Building the Kantorovich potential of three atoms on 7 sites of a triangular lattice

A finite lattice model has three atoms, at most one per site. Along two unit vectors at 60°, the sites are A (2,0), B (3,0), C (0,1), D (1,1), E (2,1), F (4,1), G (1,2):

     A B
  C D E   F
     G

The soft-core pair energy 200/(1 + r⁶/27) is rounded to w = 193, 100, 59, 15, 7, 1 at squared distances r² = 1, 3, 4, 7, 9, 16. The mean occupations are ρ = A 0.45, B 0.2, C 0.45, D 0.95, E 0.45, F 0.05, G 0.45. A plan is a mixture of configurations (lists of occupied sites) with these means, and V is the least mean repulsion of any plan. No quantum state with these occupations has less.

The pair energies are
    B   C   D   E   F   G
A 193 100 193 193  15 100
B      15 100 193 100  59
C         193  59   1 100
D             193   7 193
E                  59 193
F                      15

Given any potential u on the sites, call a configuration's repulsion minus its sum of u its net energy. If c is the lowest of the 35 net energies, averaging gives V ≥ c + Σ u_i ρ_i. Start from the potential of ρ less the one unit of charge nearest the site (its own first), rounded: u = A 293, B 153, C 197, D 358, E 319, F 16, G 267. The lowest are ACE, ACG, with c = 352 − 293 − 197 − 319 = −457, so V ≥ −457 + 855.7 = 398.7.

If every lowest configuration has at most k atoms in a set S, but ρ(S) > k, raising u on S by δ gains δ(ρ(S) − k), until a fuller configuration ties. Each step scans many sets for an S with a large gain. It lists the configurations that are lowest, then one that ties with them soonest and its present net energy.
1. S = DEG has ρ = 1.85 but gets 1 from ACE, ACG. DEF has 2 there, at 259 − 358 − 319 − 16 = −434, so δ = 23. Now u = (293, 153, 197, 381, 342, 16, 290), c = −480, V ≥ 418.25.
2. S = BCD has ρ = 1.6 but gets 1 from ACE, ACG, DEF. CDE has 2 there, at 445 − 197 − 381 − 342 = −475, so δ = 5. Now u = (293, 158, 202, 386, 342, 16, 290), c = −485, V ≥ 421.25.
3. S = ABCD has ρ = 2.05 but gets at most 2 from ACE, ACG, CDE, DEF. BCD has 3 there, at 308 − 158 − 202 − 386 = −438, so δ = 47. Now u = (340, 205, 249, 433, 342, 16, 290), c = −579, V ≥ 423.6.
4. S = ABDE has ρ = 2.05 but gets at most 2 from ACE, ACG, BCD, CDE. ADE has 3 there, at 579 − 340 − 433 − 342 = −536, so δ = 43. Now u = (383, 248, 249, 476, 385, 16, 290), c = −665, V ≥ 425.75.
5. S = FG has ρ = 0.5 but gets none from ACE, ADE, BCD, CDE. ADG has 1 there, at 486 − 383 − 476 − 290 = −663, so δ = 2. Now u = (383, 248, 249, 476, 385, 18, 292), c = −665, V ≥ 426.75.
6. S = F has ρ = 0.05 but gets none from ACE, ADE, ADG, BCD, CDE. ADF has 1 there, at 215 − 383 − 476 − 18 = −662, so δ = 3. Now u = (383, 248, 249, 476, 385, 21, 292), c = −665, V ≥ 426.9.
7. S = BEFG has ρ = 1.15 but gets 1 from ACE, ADE, ADF, ADG, BCD, CDE. BDG has 2 there, at 352 − 248 − 476 − 292 = −664, so δ = 1. Now u = (383, 249, 249, 476, 386, 22, 293), c = −666, V ≥ 427.05.

The lowest configurations can now be mixed into ρ, and such a plan attains the bound:
probability | configuration | repulsion | sum of u
0.35 | CDE | 193 + 59 + 193 = 445 | 1111
0.3 | ADG | 193 + 100 + 193 = 486 | 1152
0.15 | BDG | 100 + 59 + 193 = 352 | 1018
0.05 | ACE | 100 + 193 + 59 = 352 | 1018
0.05 | ADE | 193 + 193 + 193 = 579 | 1245
0.05 | ADF | 193 + 15 + 7 = 215 | 881
0.05 | BCD | 15 + 100 + 193 = 308 | 974
Hence V = 0.35·445 + 0.3·486 + 0.15·352 + 0.05·352 + 0.05·579 + 0.05·215 + 0.05·308 = 427.05, which is 117.6 below the mean field, Σ_{i<j} w_ij ρ_i ρ_j = 544.65. Relative to that 117.6, the gap was 24% initially, 4.9% after step 2, 1.1% after step 4 and 0.13% after step 6.

Other starting points would have given:
trial potential | u, rounded | lowest | V ≥ | gap
zero | 0, 0, 0, 0, 0, 0, 0 | ACF, BCF, CFG | 116 | 264%
the Hartree potential Σ_{j≠i} w_ij ρ_j | 400, 307, 303, 368, 425, 67, 373 | BCG | 280.8 | 124%
the Fermi–Amaldi potential, 2/3 of Σ_{j≠i} w_ij ρ_j | 266, 205, 202, 245, 283, 45, 249 | BCG | 244 | 156%